Effective mass along ∇z from the ground state's density, in a tetragonal lattice with space group P4̄2m

In the infinite continuum, H = −∇² + (∇²√ρ)/√ρ has ground state √ρ, where

ρ = 1 + 0.25 C₁ − 0.25 C₂ − 0.35 C₃
C₁ = cos z
C₂ = cos x cos z + cos y cos z
C₃ = sin x sin y sin z

The coordinates are the phases of the reciprocal basis vectors, in which ∇² = ∂x² + ∂y² + 0.75∂z². For small k along ∇z the lowest band is φ|k|². Bound φ = m/m*, which is also a mean-field condensate's superfluid fraction at this density.

Bounds are rounded outwards (lower ones down, upper ones up). Percentages come from the printed numbers.

For periodic u, the state √ρ exp(iκ(z + u)) has energy κ²J, where J = ⟨ρ|∇(z + u)|²⟩ is a mean over the cell. The best u is exact to order κ², so φ = min J/0.75. Subdividing the cell proves 0.24 ≤ ρ ≤ 1.76, so φ ≥ 0.24. By Cauchy–Schwarz, any conserved current also gives a lower bound. A uniform one gives φ ≥ 1/⟨1/ρ⟩ ≥ 0.90, and straight streamlines (Leggett) the mean of each line's harmonic mean, φ ≥ 0.91. At fixed z, ρ averages to 1 + 0.25 cos z, so the best u(z) gives the harmonic mean of that, φ ≤ 0.969.

Any u has a residual r = ∇·ρ∇(z + u), and correcting it would lower J by exactly ⟨r (−∇·ρ∇)⁻¹ r⟩. Replacing ρ there by its extremes puts the minimum between J − R/0.24 and J − R/1.76, where R = ⟨r (−∇²)⁻¹ r⟩. These twelve waves are needed, with −∇²f = tf:

wave | t | mean square
f₁ = sin z | 0.75 | 1/2
f₂ = cos x sin z + cos y sin z | 1.75 | 1/2
f₃ = sin x sin y cos z | 2.75 | 1/8
f₄ = sin x sin y | 2 | 1/4
f₅ = sin 2z | 3 | 1/2
f₆ = cos x sin 2z + cos y sin 2z | 4 | 1/2
f₇ = sin 2x sin y + sin x sin 2y | 5 | 1/2
f₈ = sin x sin y cos 2z | 5 | 1/8
f₉ = cos x cos y sin 2z | 5 | 1/8
f₁₀ = cos 2x sin 2z + cos 2y sin 2z | 7 | 1/2
f₁₁ = sin 2x sin y cos 2z + sin x sin 2y cos 2z | 8 | 1/4
f₁₂ = cos 2x cos 2y sin 2z | 11 | 1/8

∇z·∇C₁ = −0.75 f₁, ∇z·∇C₂ = −0.75 f₂ and ∇z·∇C₃ = 0.75 f₃. So u = 0 has r = −0.1875 f₁ + 0.1875 f₂ − 0.2625 f₃ and R = 0.1875²×(1/2)/0.75 + 0.1875²×(1/2)/1.75 + 0.2625²×(1/8)/2.75 ≈ 0.03661, giving 0.796 ≤ φ ≤ 0.973, which gains nothing from below. Next vary u in f₁, f₂ and f₃.

−∇·(C₁∇f₁) = (3/4) f₅
−∇·(C₂∇f₁) = (3/4) f₆
−∇·(C₃∇f₁) = −(3/4) f₈
−∇·(C₁∇f₂) = (5/4) f₆
−∇·(C₂∇f₂) = (3/4) f₅ + (5/2) f₉ + (7/8) f₁₀
−∇·(C₃∇f₂) = (1/2) f₇ − (7/8) f₁₁
−∇·(C₁∇f₃) = f₄ + (7/4) f₈
−∇·(C₂∇f₃) = (3/4) f₇ + (9/8) f₁₁
−∇·(C₃∇f₃) = (3/16) f₅ − (7/16) f₁₀ + (11/16) f₁₂

With coefficients c₁, c₂ and c₃, J = 0.75 + 0.1875 c₁ − 0.1875 c₂ + 0.065625 c₃ + 0.375 c₁² + 0.875 c₂² + 0.34375 c₃². Near its minimum, u = −0.25 f₁ + 0.11 f₂ − 0.1 f₃ has J ≈ 0.7134 and
r = −0.005 f₂ + 0.0125 f₃ + 0.025 f₄ + 0.0609375 f₅ − 0.08125 f₆ + 0.0005 f₇ + 0.109375 f₈ + 0.06875 f₉ + 0.039375 f₁₀ − 0.0618125 f₁₁ − 0.0240625 f₁₂.
Then R ≈ 0.00219 (its largest parts being 38% from f₆, 28% from f₅ and 14% from f₈), so 0.939 ≤ φ ≤ 0.950. The best u has the symmetry of ∇z·∇ρ, and all such waves up to a cutoff give:

symmetrized waves in u | J/0.75 ≤ | φ ≥ | φ ≤ | width/(1 − φ) | time
5 with t ≤ 2.75 | 0.9511 | 0.9396 | 0.9496 | 19% | 2 ms
11 with t ≤ 5 | 0.9485 | 0.9461 | 0.9482 | 4.0% | 6 ms
25 with t ≤ 10 | 0.94794 | 0.94747 | 0.94788 | 0.79% | 1 ms
56 with t ≤ 17.75 | 0.947807 | 0.947769 | 0.947802 | 0.063% | 7 ms
127 with t ≤ 31.75 | 0.9477956 | 0.9477931 | 0.9477953 | 0.0042% | 8 ms
282 with t ≤ 54.75 | 0.94779479 | 0.94779472 | 0.94779478 | 0.00011% | 17 ms

So 1.05508072 ≤ m*/m ≤ 1.05508079. Second order in ρ − 1 gives 1 − 0.03661/0.75, which is provably too high, by about 6.5% of 1 − φ. Along ∇x, φ lies in [0.9846, 0.9847], so that direction is lighter.

Changing the modulation gives:

ρ | second order | certified φ
1 + 0.125 C₁ − 0.125 C₂ − 0.175 C₃ | 0.9878 | [0.9876, 0.9877]
1 − 0.25 C₂ − 0.35 C₃ | 0.9824 | [0.9819, 0.9820]
1 + 0.25 C₁ − 0.35 C₃ | 0.9646 | [0.9636, 0.9637]
1 + 0.25 C₁ − 0.25 C₂ | 0.9554 | [0.9526, 0.9527]